Uncertainty principles compared for a Coulomb potential with a 1/r⁴ core in four dimensions

(a) A particle in four dimensions has H = −∇² + V with V = 4/r⁴ − 8/r (ħ²/2m = 1). E₀ is its lowest energy. Find which inequalities for the kinetic energy T bound E₀, and how well.
(b) E₀ is its lowest energy with angular momentum ℓ = 1. The rest is as in (a).
(c) E₀ is its lowest energy with angular momentum ℓ = 2. The rest is as in (a).

Bounds are rounded outwards (lower ones down, upper ones up). Gaps and percentages come from the rounded numbers as printed.

(a) The ground state has no node, so work among radial states. Here ∇²ψ = ψ″ + 3ψ′/r, with weight r³.

The radial field r^q has divergence (q + 3)r^(q − 1), so Cauchy–Schwarz gives 4T⟨r^(2q)⟩ ≥ (q + 3)²⟨r^(q − 1)⟩². The power means ⟨r^k⟩^(1/k) grow with k.

Hardy, q = −1. T ≥ ⟨1/r²⟩, so H ≥ U = −8/r + 1/r² + 4/r⁴, and
  r⁴(U + 67/16) = 67r⁴/16 − 8r³ + r² + 4 = r(r − 4/3)²(67r/16 + 19/6) + 2(r − 38/27)² + 28/729 ≥ 0
gives E₀ ≥ −67/16 > −4.188.

Coulomb, q = 0. With s = 1/⟨1/r⟩, T ≥ 9/(4s²), while ⟨1/r⟩ = 1/s and ⟨1/r⁴⟩ ≥ 1/s⁴. So ⟨H⟩ ≥ F = −8/s + 9/(4s²) + 4/s⁴, and
  s⁴(F + 107/30) = 107s⁴/30 − 8s³ + 9s²/4 + 4 = (s − 3/2)²(107s²/30 + 27s/10 + 13/40) + 2(s − 51/40)² + 7/400 ≥ 0
gives E₀ ≥ −107/30 > −3.567.

Heisenberg, q = 1. With s = √⟨r²⟩, T ≥ 4/s². But ⟨1/r⟩ ≥ 1/s points the wrong way for −8/r, so the minimum of −8/s + 4/s² + 4/s⁴, about −2.843, is not shown to be a bound.

Upper bound. The mean energy of any trial state is at least E₀. Take ψ = φ = r³ e^(−9r/4), so that ψ′/φ = 3/r − 9/4. Averaging over the normalized φ², ⟨rⁿ⁺¹⟩/⟨rⁿ⟩ = 2(n + 10)/9, so ⟨1/r⁴⟩ = 243/1792, ⟨1/r²⟩ = 9/32 and ⟨1/r⟩ = 1/2. Then
  kinetic = ⟨81/16 − 27/(2r) + 9/r²⟩ = 81/16 − 27/4 + 81/32 = 27/32
  potential = ⟨−8/r + 4/r⁴⟩ = −4 + 243/448 = −1549/448
and E₀ ≤ 27/32 − 1549/448 = −1171/448 < −2.613.

So −3.567 ≤ E₀ ≤ −2.613, a gap of 45% of the zero-point energy (2.13). Numerically (uncertified) E₀ ≈ −2.6321. On the same scale the lower bounds −4.188 and −3.567 miss it by 73% and 44%, and the upper by 0.90%.

(b) Writing ψ = rYf(r), with Y a spherical harmonic, makes f a radial function in 6 dimensions, with ∇²f = f″ + 5f′/r and weight r⁵.

The radial field r^q has divergence (q + 5)r^(q − 1), so Cauchy–Schwarz gives 4T⟨r^(2q)⟩ ≥ (q + 5)²⟨r^(q − 1)⟩².

Hardy, q = −1. T ≥ 4⟨1/r²⟩, so H ≥ U = −8/r + 4/r² + 4/r⁴, and
  r⁴(U + 143/50) = 143r⁴/50 − 8r³ + 4r² + 4 = r(r − 5/3)²(143r/50 + 23/15) + (7/6)(r − 115/63)² + 383/3402 ≥ 0
gives E₀ ≥ −143/50 = −2.86.

Coulomb, q = 0. With s = 1/⟨1/r⟩, T ≥ 25/(4s²), while ⟨1/r⟩ = 1/s and ⟨1/r⁴⟩ ≥ 1/s⁴. So ⟨H⟩ ≥ F = −8/s + 25/(4s²) + 4/s⁴, and
  s⁴(F + 11/5) = 11s⁴/5 − 8s³ + 25s²/4 + 4 = (s − 2)²(11s²/5 + 4s/5 + 1/5) + (9/20)(s − 8/3)² ≥ 0
gives E₀ ≥ −11/5 = −2.2.

Heisenberg, q = 1. With s = √⟨r²⟩, T ≥ 9/s². But ⟨1/r⟩ ≥ 1/s points the wrong way for −8/r, so the minimum of −8/s + 9/s² + 4/s⁴, about −1.659, is not shown to be a bound. Numerically it lies above E₀.

Upper bound. Take f = φ = r^(5/3) e^(−5r/3), so that f′/φ = 5/(3r) − 5/3. Averaging over the normalized φ², ⟨rⁿ⁺¹⟩/⟨rⁿ⟩ = (3n + 28)/10, so ⟨1/r⁴⟩ = 25/418, ⟨1/r²⟩ = 2/11 and ⟨1/r⟩ = 2/5. Then
  kinetic = ⟨25/9 − 50/(9r) + 25/(9r²)⟩ = 25/9 − 20/9 + 50/99 = 35/33
  potential = ⟨−8/r + 4/r⁴⟩ = −16/5 + 50/209 = −3094/1045
and E₀ ≤ 35/33 − 3094/1045 = −5957/3135 < −1.900.

So −2.200 ≤ E₀ ≤ −1.900, a gap of 16% of the binding energy. Numerically (uncertified) E₀ ≈ −1.9088. On the same scale the lower bounds −2.860 and −2.200 miss it by 50% and 15%, and the upper by 0.46%.

(c) Writing ψ = r²Yf(r), with Y a spherical harmonic, makes f a radial function in 8 dimensions, with ∇²f = f″ + 7f′/r and weight r⁷.

The radial field r^q has divergence (q + 7)r^(q − 1), so Cauchy–Schwarz gives 4T⟨r^(2q)⟩ ≥ (q + 7)²⟨r^(q − 1)⟩².

Hardy, q = −1. T ≥ 9⟨1/r²⟩, so H ≥ U = −8/r + 9/r² + 4/r⁴, and
  r⁴(U + 5/3) = 5r⁴/3 − 8r³ + 9r² + 4 = (5/3)(r² − 12r/5 − 2/5)² + (24/35)(r − 7/3)² + r²/21 ≥ 0
gives E₀ ≥ −5/3 > −1.6667.

Coulomb, q = 0. With s = 1/⟨1/r⟩, T ≥ 49/(4s²), while ⟨1/r⟩ = 1/s and ⟨1/r⁴⟩ ≥ 1/s⁴. So ⟨H⟩ ≥ F = −8/s + 49/(4s²) + 4/s⁴, and
  s⁴(F + 214/169) = 214s⁴/169 − 8s³ + 49s²/4 + 4 = (s − 13/4)²(214s²/169 + 3s/13 + 3/8) + 5/128 ≥ 0
gives E₀ ≥ −214/169 > −1.2663.

Heisenberg, q = 1. With s = √⟨r²⟩, T ≥ 16/s². But ⟨1/r⟩ ≥ 1/s points the wrong way for −8/r, so the minimum of −8/s + 16/s² + 4/s⁴, about −0.9853, is not shown to be a bound. Numerically it lies above E₀.

Upper bound. Take f = φ = r^(3/4) e^(−5r/4), so that f′/φ = 3/(4r) − 5/4. Averaging over the normalized φ², ⟨rⁿ⁺¹⟩/⟨rⁿ⟩ = (2n + 19)/5, so ⟨1/r⁴⟩ = 125/7293, ⟨1/r²⟩ = 5/51 and ⟨1/r⟩ = 5/17. Then
  kinetic = ⟨25/16 − 15/(8r) + 9/(16r²)⟩ = 25/16 − 75/136 + 15/272 = 145/136
  potential = ⟨−8/r + 4/r⁴⟩ = −40/17 + 500/7293 = −980/429
and E₀ ≤ 145/136 − 980/429 < −1.2182.

So −1.2663 ≤ E₀ ≤ −1.2182, a gap of 3.9% of the binding energy. Numerically (uncertified) E₀ ≈ −1.21968. On the same scale the lower bounds −1.6667 and −1.2663 miss it by 37% and 3.8%, and the upper by 0.12%.